Choosing moments to bound the energy of the trityl anion in the Hubbard model

The neutral parent is C₁₉H₁₅, with the SMILES c1ccc([C](c2ccccc2)c2ccccc2)cc1. Its 19 carbons, numbered in that order, have one π orbital each, and the 21 bonds are 1–2–…–11, 12–13–14–15–16–17, 18–19, 1–19, 4–18, 5–12, 6–11 and 12–17. The Hamiltonian is H = −t Σ hᵢⱼ + U Σ nᵢ↑nᵢ↓, where hᵢⱼ = Σσ (c†ᵢσ cⱼσ + h.c.) hops along a bond. Here t = 1 and U = 8, so energies are in units of t.

E₀ is the lowest energy of this finite lattice model with 20 π electrons. Which of 10 families of constraints raise a lower bound on it most?

Bounds are rounded outwards (lower ones down, upper ones up), and in the table of candidates, shares between 1.5% and 2% are rounded down. Unless stated otherwise, gaps and percentages come from the printed numbers.

The Hückel levels are ±2.394, ±2 (twice), ±1.506, ±1 (five times) and 0, so 20 free electrons close a shell below a gap of 1.000, at a total of −25.80. With the interaction, the best determinant found, which breaks spin symmetry with |n↑ − n↓| up to 0.94, gives E₀ ≤ 1.791, and a matrix-product state of bond dimension 200 gives E₀ ≤ −0.663. Their difference, 2.454, serves as the correlation energy.

A ground state makes the matrix ⟨A†B⟩ positive semidefinite for A, B in any list of operators, and has ⟨A†(Σnᵢ − 20)⟩ = 0, so the least ⟨H⟩ under these conditions is a lower bound. The first list has 1, cᵢσ, nᵢ, nᵢ↑nᵢ↓, cᵢ↑cᵢ↓, the spins Sᵢ and their adjoints. Averaging over spin rotations and the 48 permutations of the atoms that preserve H leaves 165 unknown moments, and the bound is −17.801. No state has the optimal moments found. They make atom 2 empty, single and double with probabilities p₀ = 0.0000, p₁ = 0.9998 and p₂ = 0.0002, for which Cauchy–Schwarz limits √(⟨h₁₂⟩² + ⟨h₂₃⟩²) to √(8p₁)(√p₀ + √p₂) = 0.04, yet they have √(1.297² + 1.379²) = 1.89.

At atom 4 the equations of motion are
  [c₄↑, H] = −c₃↑ − c₅↑ − c₁₈↑ + 8n₄↓c₄↑,
  [n₄↓c₄↑, H] = 8n₄↓c₄↑ − (n₄↓c₃↑ − S⁻₄c₃↓ + c†₃↓c₄↑c₄↓) − (n₄↓c₅↑ − S⁻₄c₅↓ + c†₅↓c₄↑c₄↓) − (n₄↓c₁₈↑ − S⁻₄c₁₈↓ + c†₁₈↓c₄↑c₄↓).
They suggest some of these 10 candidates, each taken together with adjoints, spin-rotated images and i ↔ j:
- Hubbard operators: nᵢ↓cᵢ↑ on the 19 atoms
- bond hops: c†ᵢσ cⱼσ′ on the 21 bonds
- spin-dressed electrons: Sᶻᵢcⱼ↑ + S⁻ᵢcⱼ↓ on the 21 bonds
- charge-dressed electrons: nᵢcⱼ↑ on the 21 bonds
- pair-dressed holes: c†ⱼ↓cᵢ↑cᵢ↓ on the 21 bonds
- electron triples: cᵢ↑cᵢ↓cⱼ↑ on the 21 bonds
- assisted hops: Σσ (nᵢ,−σ − ½)c†ᵢσ cⱼσ on the 21 bonds
- distant spin dressings: Sᶻᵢcₖ↑ + S⁻ᵢcₖ↓ on the 27 pairs i, k two bonds apart
- distant pairs: cᵢσ cₖσ′ on the 27 pairs i, k two bonds apart
- two-site density matrices: ρ ⪰ 0 on the 21 bonds

Each round tries every candidate left. The table gives the share of the remaining gap that it closes, and the best is kept. A row ends when its family is kept. Nothing tried in round 6 reaches 2%, so we stop there. Figures for sets whose bounds aren't printed use unrounded values.

candidate | round 1 | round 2 | round 3 | round 4 | round 5 | round 6
Hubbard operators | 84%
bond hops | 75% | 0% | 4% | 0.3% | 0.2% | 0.3%
spin-dressed electrons | 0% | 38%
charge-dressed electrons | 67% | 9% | 10% | 19%
pair-dressed holes | 51% | 1% | 3% | 9% | 17%
electron triples | 0% | 0% | 0% | 0.1% | 0.5% | 1.9%
assisted hops | 55% | 0.1% | <0.1% | 0.1% | 1% | 1%
distant spin dressings | 0% | 24% | 27%
distant pairs | 0% | 0% | 8% | 0% | 0% | 0%
two-site density matrices | 47% | 8% | 0.1% | 0.2% | <0.1% | 0%

round | added | moments | largest block | seconds for the kept set | E₀ ≥ | gap/correlation energy
1 | Hubbard operators | 228 | 18 | 0.1 | −3.373 | 110%
2 | spin-dressed electrons | 442 | 34 | 0.5 | −2.332 | 68%
3 | distant spin dressings | 869 | 53 | 2.1 | −1.888 | 50%
4 | charge-dressed electrons | 1330 | 69 | 7.7 | −1.653 | 40%
5 | pair-dressed holes | 1898 | 85 | 14 | −1.489 | 34%

The spin-dressed electrons work together with the Hubbard operators: they raise the bound by under 0.001 in round 1, but by 1.041 in round 2. Once the Hubbard operators are in, the gain from bond hops falls from 12.880 to under 0.001. Leaving one family out of the final set multiplies its gap by 4.0 (Hubbard operators), 2.1 (spin-dressed electrons), 1.54 (distant spin dressings), 1.35 (charge-dressed electrons) and 1.20 (pair-dressed holes).

Here are some uncertified moments of the optima found, beside the symmetry-averaged trial state's. Spin correlations are left out where the energy needn't fix them yet.

moment | round 1 | round 2 | round 5 | trial state
⟨n₁⟩ | 1.043 | 1.045 | 1.036 | 1.026
⟨n₂⟩ | 1.043 | 1.045 | 1.035 | 1.025
⟨n₃⟩ | 1.048 | 1.048 | 1.048 | 1.047
⟨n₄⟩ | 1.080 | 1.076 | 1.092 | 1.099
⟨n₅⟩ | 1.082 | 1.077 | 1.120 | 1.196
⟨n₁↑n₁↓⟩ | 0.078 | 0.080 | 0.073 | 0.062
⟨n₂↑n₂↓⟩ | 0.079 | 0.081 | 0.073 | 0.063
⟨n₃↑n₃↓⟩ | 0.080 | 0.082 | 0.083 | 0.082
⟨n₄↑n₄↓⟩ | 0.120 | 0.117 | 0.135 | 0.144
⟨n₅↑n₅↓⟩ | 0.116 | 0.116 | 0.158 | 0.229
⟨h₁₂⟩ | 0.818 | 0.774 | 0.724 | 0.670
⟨h₂₃⟩ | 0.824 | 0.792 | 0.760 | 0.719
⟨h₃₄⟩ | 0.778 | 0.731 | 0.701 | 0.659
⟨h₄₅⟩ | 0.724 | 0.677 | 0.701 | 0.690
⟨S₁·S₂⟩ | – | −0.445 | −0.392 | −0.387
⟨S₂·S₃⟩ | – | −0.460 | −0.417 | −0.417
⟨S₃·S₄⟩ | – | −0.377 | −0.291 | −0.289
⟨S₄·S₅⟩ | – | −0.325 | −0.215 | −0.167

With the multipliers checked in interval arithmetic, the families kept give −1.489 ≤ E₀ ≤ −0.663. For other values of U, here is the bracket with the first list and Hubbard operators, and the share of it that one more family closes.

U | 1 | 2 | 4 | 16
E₀ ≤ | −20.789 | −16.410 | −9.444 | 10.369
E₀ ≥ | −21.067 | −17.260 | −11.403 | 7.704
bond hops | 0% | 0.2% | 0% | 0%
spin-dressed electrons | 49% | 51% | 43% | 42%
charge-dressed electrons | 24% | 20% | 12% | 21%
pair-dressed holes | 5% | 3% | 2% | 1%
electron triples | 0% | 0% | 0% | 0%
assisted hops | 0% | 0% | 0% | 26%
distant spin dressings | 29% | 27% | 23% | 25%
distant pairs | 0% | 0% | 0% | 0%
two-site density matrices | 0% | 0% | 0% | 35%